A moment hierarchy for spins 3/2 on a tube of 5 stacked triangles

All 15 sites have spin s = 3/2. H = Σ J Sᵢ·Sⱼ over 27 bonds:
J = 2 on 1–4, 2–5, 3–6, 4–7, 5–8, 6–9, 7–10, 8–11, 9–12, 10–13, 11–14, 12–15
J = 1 on 1–2, 1–3, 2–3, 4–5, 4–6, 5–6, 7–8, 7–9, 8–9, 10–11, 10–12, 11–12, 13–14, 13–15, 14–15
It has 1.1×10⁹ states and 12 site symmetries. Enclose its ground-state energy E₀.

Bounds are rounded outwards (lower ones down, upper ones up). Gaps and percentages come from the printed bounds.

Luttinger–Tisza. As a matrix, J + diag(μ) ⪰ 0 for μ = 3 on {1,2,3,13,14,15} and 5 on {4…12}. Then H + ½Σ μSᵢ² is a sum of squares, and E₀ ≥ −½Σ μ s(s+1) = −½(6×3×3.75 + 9×5×3.75) ≥ −118.125. With s² instead, unentangled states have ⟨H⟩ ≥ −70.875.

Or split H into solvable pieces and their symmetry images, and add up the minima. S(A) sums the spins on the sites A:
  0.5 S(1,2,3)² ≥ 0.5×(1/2)×(3/2) = 0.375; likewise S(13,14,15)²
  2 S₄·S(1,7) ≥ −2×(3/2)×(3 + 1) = −12; likewise S₅·S(2,8), S₆·S(3,9), S₁₀·S(7,13), S₁₁·S(8,14) and S₁₂·S(9,15)
  0.5 S(4,5,6)² ≥ 0.5×(1/2)×(3/2) = 0.375; likewise S(10,11,12)²
  0.5 S(7,8,9)² ≥ 0.5×(1/2)×(3/2) = 0.375
Subtract the squares' s(s+1) terms, 7.5×3.75 = 28.125. So E₀ ≥ 2×0.375 − 6×12 + 2×0.375 + 0.375 − 28.125 = −98.25. Luttinger–Tisza's optimum would make 2 S₄·S(1,7) ≈ −15.0, below its minimum.

Matrix-product states of spin 1/2 keeping 10, 30, 100 and 300 multiplets (13 s) certify E₀ ≤ −84.462, −86.017, −86.232 and −86.238. From below, minimize ⟨H⟩ over moments that obey ⟨O†O⟩ ≥ 0 for O in a growing span of operators, and two commutator conditions that any ground state meets. Quadratics are Sᵢ·Sⱼ, Sᵢ×Sⱼ and the symmetric traceless tensors SᵢᵃSⱼᵇ (also with i = j). Gaps are relative to the best trial energy, −86.238:
  the identity and the 15 spins, which is Luttinger–Tisza with the best μ (15 moments, <0.1 s): E₀ ≥ −118.125, gap 37%
  + quadratics on the 27 bonds (167 moments, <0.1 s): E₀ ≥ −89.063, gap 3.3%
  + quadratics on 60 pairs within distance 2 (402 moments, 0.3 s): E₀ ≥ −88.164, gap 2.2%
  + quadratics on all 105 pairs (547 moments, 1 s): E₀ ≥ −87.954, gap 2.0%
  + ⟨[H, Sᵢ·Sⱼ×Sₖ]⟩ = 0 (547 moments, 1 s): E₀ ≥ −87.902, gap 1.9%
  + ⟨[O†, [H, O]]⟩ ≥ 0 (547 moments, 3 s): E₀ ≥ −87.686, gap 1.7%
  + Sᵢ(Sⱼ·Sₖ) and Sᵢ·Sⱼ×Sₖ on connected sites (2704 moments, 15 s): E₀ ≥ −86.922, gap 0.79%
So −5.7948 ≤ E₀/15 ≤ −5.7492. Entanglement gains at least −70.875 + 86.238 = 15.363, and the enclosure's width, 0.684, is 4.5% of that.

The quadratics gain 30.171 in reaching −87.954. That bound falls to −90.081 (7% of the gain lost) without Sᵢ·Sⱼ, falls to −105.183 (57% of the gain lost) without Sᵢ×Sⱼ and falls to −87.960 (under 1% of the gain lost) without the tensors.

Uncertified mean ⟨Sᵢ·Sⱼ⟩ in the last relaxation (trial state in brackets), for 75 of the 105 pairs:
  distance 1: −1.40 (−1.35) on 6 pairs like 1–2, −2.97 (−2.96) on 6 pairs like 1–4, −1.15 (−1.14) on 6 pairs like 4–5, −2.68 (−2.68) on 6 pairs like 4–7, −1.23 (−1.20) on 3 pairs like 7–8
  distance 2: 1.09 (1.07) on 12 pairs like 1–5, 2.05 (2.07) on 6 pairs like 1–7
  distance 3: −1.03 (−1.02) on 12 pairs like 1–8
  distance 4: 0.86 (0.87) on 12 pairs like 1–11
  distance 5: −0.89 (−0.91) on 6 pairs like 1–14
The pieces' gap of 14% arises as the trial state's unrounded correlations give 0.5 S(1,2,3)² ≈ 1.6 against 0.375, 2 S₄·S(1,7) ≈ −11.28 against −12, 0.5 S(4,5,6)² ≈ 2.2 against 0.375 and 0.5 S(7,8,9)² ≈ 2.0 against 0.375.

With ⟨H⟩ at most the trial energy, quadratics and commutators certify that in any ground state ⟨Sᵢ·Sⱼ⟩, averaged over the 6 pairs like 4–5, is in [−1.31, −0.95], out of [−3.75, 2.25]. Likewise S(S+1) ≤ 5.3, so the total spin is at most 3/2.